Do the charges −1, −1 and 1.2 bind at masses 1, 1/2 and 1/2?

In the 3D continuum (ħ = 1), three particles with masses 1, 1/2 and 1/2 and charges −1, −1 and 1.2 have
H = p₁²/2 + p₂² + p₃² + 1/r₁₂ − 1.2/r₁₃ − 1.2/r₂₃.
E is the bottom of the spectrum at zero total momentum, with no exchange symmetry imposed.

Final and intermediate bounds are rounded outwards (lower ones down, upper ones up), with their coefficients rounded in the safe direction. Percentages come from the printed numbers.

1. The threshold. The atom 13 has reduced mass 1/3 and energy −0.24 and the atom 23 has reduced mass 1/4 and energy −0.18, so binding means E < −0.24. Far away, particle 2 feels −1/(5r), which guarantees some binding but not how much.

2. One exponential. Any state's mean energy bounds E from above. Put r₁₂ = x + y, r₁₃ = x + z, r₂₃ = y + z, with volume r₁₂r₁₃r₂₃ dx dy dz. For the weight exp(−αx − βy − γz), let Π = αβγ. In units of 1/Π³, the overlap (the integral of 1) is 2(α + β + γ)(αβ + αγ + βγ) − 4Π, and the integral of 1/r₁₂ is 2α²β² + (α + β + γ)Π. By parts, ψ = e^(−F) has ⟨p²⟩ = ⟨∇²F⟩/2. Between two exponentials with exponents a, b and a′, b′ at a particle, its p² gives (a + b)(a′ + b′) − (ab′ + a′b)(1 − cos θ), with θ the angle there, and the integral of 1 − cos θ₁ is 4α²(β + γ). Take ψ = exp(−r₁₂/2 − 7r₁₃ − r₂₃).
ψ² has (α, β, γ) = (15, 3, 16), Π = 720 and overlap 2·34·333 − 4·720 = 19764. 1/r₁₂ gives 2·45² + 24480 = 28530, 1/r₁₃ gives 2·240² + 24480 = 139680 and 1/r₂₃ gives 2·48² + 24480 = 29088.
Then p₁² gives (1/2)·28530 + 7·139680 = 992025, p₂² gives (1/2)·28530 + 29088 = 43353 and p₃² gives 7·139680 + 29088 = 1006848. The kinetic energy is (1/2)·992025 + 43353 + 1006848 = 3092427/2 and the net attraction is −28530 + 1.2·139680 + 1.2·29088 = 173991.6.
Multiplying the exponents by λ gives ⟨H⟩ ≤ 78.2339λ² − 8.80346λ. At λ ≈ 0.05626, E ≤ −8.80346²/(4·78.2339) ≤ −0.24765. That is 3.2% below −0.24.

3. Two exponentials. Take ψ = φ + χ, with φ = exp(−r₁₂ − 9r₁₃ − r₂₃) and χ = exp(r₁₂ − 6r₁₃ − 8r₂₃).
φ² has (α, β, γ) = (20, 4, 20), Π = 1600 and overlap 2·44·560 − 4·1600 = 42880. 1/r₁₂ gives 2·80² + 70400 = 83200, 1/r₁₃ gives 2·400² + 70400 = 390400 and 1/r₂₃ gives 2·80² + 70400 = 83200.
Then p₁² gives 83200 + 9·390400 = 3596800, p₂² gives 83200 + 83200 = 166400 and p₃² gives 9·390400 + 83200 = 3596800. The kinetic energy is (1/2)·3596800 + 166400 + 3596800 = 5561600 and the net attraction is −83200 + 1.2·390400 + 1.2·83200 = 485120.
φχ has (α, β, γ) = (15, 9, 24), Π = 3240 and overlap 2·48·711 − 4·3240 = 55296. 1/r₁₂ gives 2·135² + 155520 = 191970, 1/r₁₃ gives 2·360² + 155520 = 414720 and 1/r₂₃ gives 2·216² + 155520 = 248832. The three 1 − cos θ give 29700, 12636 and 55296.
Then p₁² gives 50·55296 + 3·29700 = 2853900, p₂² gives 14·55296 − 7·12636 = 685692 and p₃² gives 140·55296 − 78·55296 = 3428352. The kinetic energy is (1/2)·2853900 + 685692 + 3428352 = 5540994 and the net attraction is −191970 + 1.2·414720 + 1.2·248832 = 604292.4.
χ² has (α, β, γ) = (10, 14, 28), Π = 3920 and overlap 2·52·812 − 4·3920 = 68768. 1/r₁₂ gives 2·140² + 203840 = 243040, 1/r₁₃ gives 2·280² + 203840 = 360640 and 1/r₂₃ gives 2·392² + 203840 = 511168.
Then p₁² gives −243040 + 6·360640 = 1920800, p₂² gives −243040 + 8·511168 = 3846304 and p₃² gives 6·360640 + 8·511168 = 6253184. The kinetic energy is (1/2)·1920800 + 3846304 + 6253184 = 11059888 and the net attraction is −243040 + 1.2·360640 + 1.2·511168 = 803129.6.
Relative to φ², the other two have the weights 2·(40/81)³ ≈ 0.2408546 and (20/49)³ ≈ 0.06799888. The sums are about 60874.4 for the norm, 7648230 for the kinetic energy and 685279 for the attraction.
Multiplying the exponents by λ gives ⟨H⟩ ≤ 125.640λ² − 11.2572λ. At λ ≈ 0.04480, E ≤ −11.2572²/(4·125.640) ≤ −0.25215.

Result: E ≤ −0.25215. The system is bound by at least 0.25215 − 0.24 = 0.01215, or about 5.1% of the atom's binding energy. A large basis gives −0.25566 (uncertified), so the proof finds about 78% of the binding.
Step 3's state has ⟨1/r₁₂⟩ ≤ 0.108, ⟨1/r₁₃⟩ ≈ 0.379 and ⟨1/r₂₃⟩ ≈ 0.131. So it stays below −0.24 while the coefficient of 1/r₁₂ is under 1 + 0.01215/0.108 ≥ 1.11.

Second case. Three particles with masses 1, 1/2 and 1/2 and charges −1, −1.2 and 1.2 have
H = p₁²/2 + p₂² + p₃² + 1.2/r₁₂ − 1.2/r₁₃ − 1.44/r₂₃.

1. The threshold. The atom 13 has reduced mass 1/3 and energy −0.24 and the atom 23 has reduced mass 1/4 and energy −0.2592, so binding means E < −0.2592.

2. One exponential. Take ψ = exp(−r₁₃/2 − 13r₂₃/2).
ψ² has (α, β, γ) = (1, 13, 14), Π = 182 and overlap 2·28·209 − 4·182 = 10976. 1/r₁₂ gives 2·13² + 5096 = 5434, 1/r₁₃ gives 2·14² + 5096 = 5488 and 1/r₂₃ gives 2·182² + 5096 = 71344.
Then p₁² gives (1/2)·5488 = 2744, p₂² gives (13/2)·71344 = 463736 and p₃² gives (1/2)·5488 + (13/2)·71344 = 466480. The kinetic energy is (1/2)·2744 + 463736 + 466480 = 931588 and the net attraction is −1.2·5434 + 1.2·5488 + 1.44·71344 = 102800.16.
Multiplying the exponents by λ gives ⟨H⟩ ≤ 84.875λ² − 9.36590λ. At λ ≈ 0.05517, E ≤ −9.36590²/(4·84.875) ≤ −0.25838. That is 0.32% above −0.2592.

3. Two exponentials. Take ψ = φ + 0.8χ, with φ = exp(−3r₁₃ − r₂₃) and χ = exp(−r₁₃ − 3r₂₃).
φ² has (α, β, γ) = (6, 2, 8), Π = 96 and overlap 2·16·76 − 4·96 = 2048. 1/r₁₂ gives 2·12² + 1536 = 1824, 1/r₁₃ gives 2·48² + 1536 = 6144 and 1/r₂₃ gives 2·16² + 1536 = 2048.
Then p₁² gives 3·6144 = 18432, p₂² gives 2048 and p₃² gives 3·6144 + 2048 = 20480. The kinetic energy is (1/2)·18432 + 2048 + 20480 = 31744 and the net attraction is −1.2·1824 + 1.2·6144 + 1.44·2048 = 8133.12.
φχ has (α, β, γ) = (4, 4, 8), Π = 128 and overlap 2·16·80 − 4·128 = 2048. 1/r₁₂ gives 2·16² + 2048 = 2560, 1/r₁₃ gives 2·32² + 2048 = 4096 and 1/r₂₃ gives 2·32² + 2048 = 4096. The three 1 − cos θ give 768, 768 and 2048.
Then p₁² gives 3·2048 = 6144, p₂² gives 3·2048 = 6144 and p₃² gives 16·2048 − 10·2048 = 12288. The kinetic energy is (1/2)·6144 + 6144 + 12288 = 21504 and the net attraction is −1.2·2560 + 1.2·4096 + 1.44·4096 = 7741.44.
χ² has (α, β, γ) = (2, 6, 8), Π = 96 and overlap 2·16·76 − 4·96 = 2048. 1/r₁₂ gives 2·12² + 1536 = 1824, 1/r₁₃ gives 2·16² + 1536 = 2048 and 1/r₂₃ gives 2·48² + 1536 = 6144.
Then p₁² gives 2048, p₂² gives 3·6144 = 18432 and p₃² gives 2048 + 3·6144 = 20480. The kinetic energy is (1/2)·2048 + 18432 + 20480 = 39936 and the net attraction is −1.2·1824 + 1.2·2048 + 1.44·6144 = 9116.16.
Relative to φ², the other two have the weights 1.6·(3/4)³ = 0.675 and 0.64·1³ = 0.64. The sums are about 4741.12 for the norm, 71818.24 for the kinetic energy and 19192.93 for the attraction.
Multiplying the exponents by λ gives ⟨H⟩ ≤ 15.1480λ² − 4.04818λ. At λ ≈ 0.1336, E ≤ −4.04818²/(4·15.1480) ≤ −0.27046.

Result: E ≤ −0.27046. The system is bound by at least 0.27046 − 0.2592 = 0.01126, or about 4.3% of the atom's binding energy, which step 2's state missed. A large basis gives −0.27768 (uncertified), so the proof finds about 61% of the binding.
Step 3's state has ⟨1/r₁₂⟩ ≤ 0.134, ⟨1/r₁₃⟩ ≈ 0.288 and ⟨1/r₂₃⟩ ≈ 0.246. So it stays below −0.2592 while the coefficient of 1/r₁₂ is under 1.2 + 0.01126/0.134 ≥ 1.284.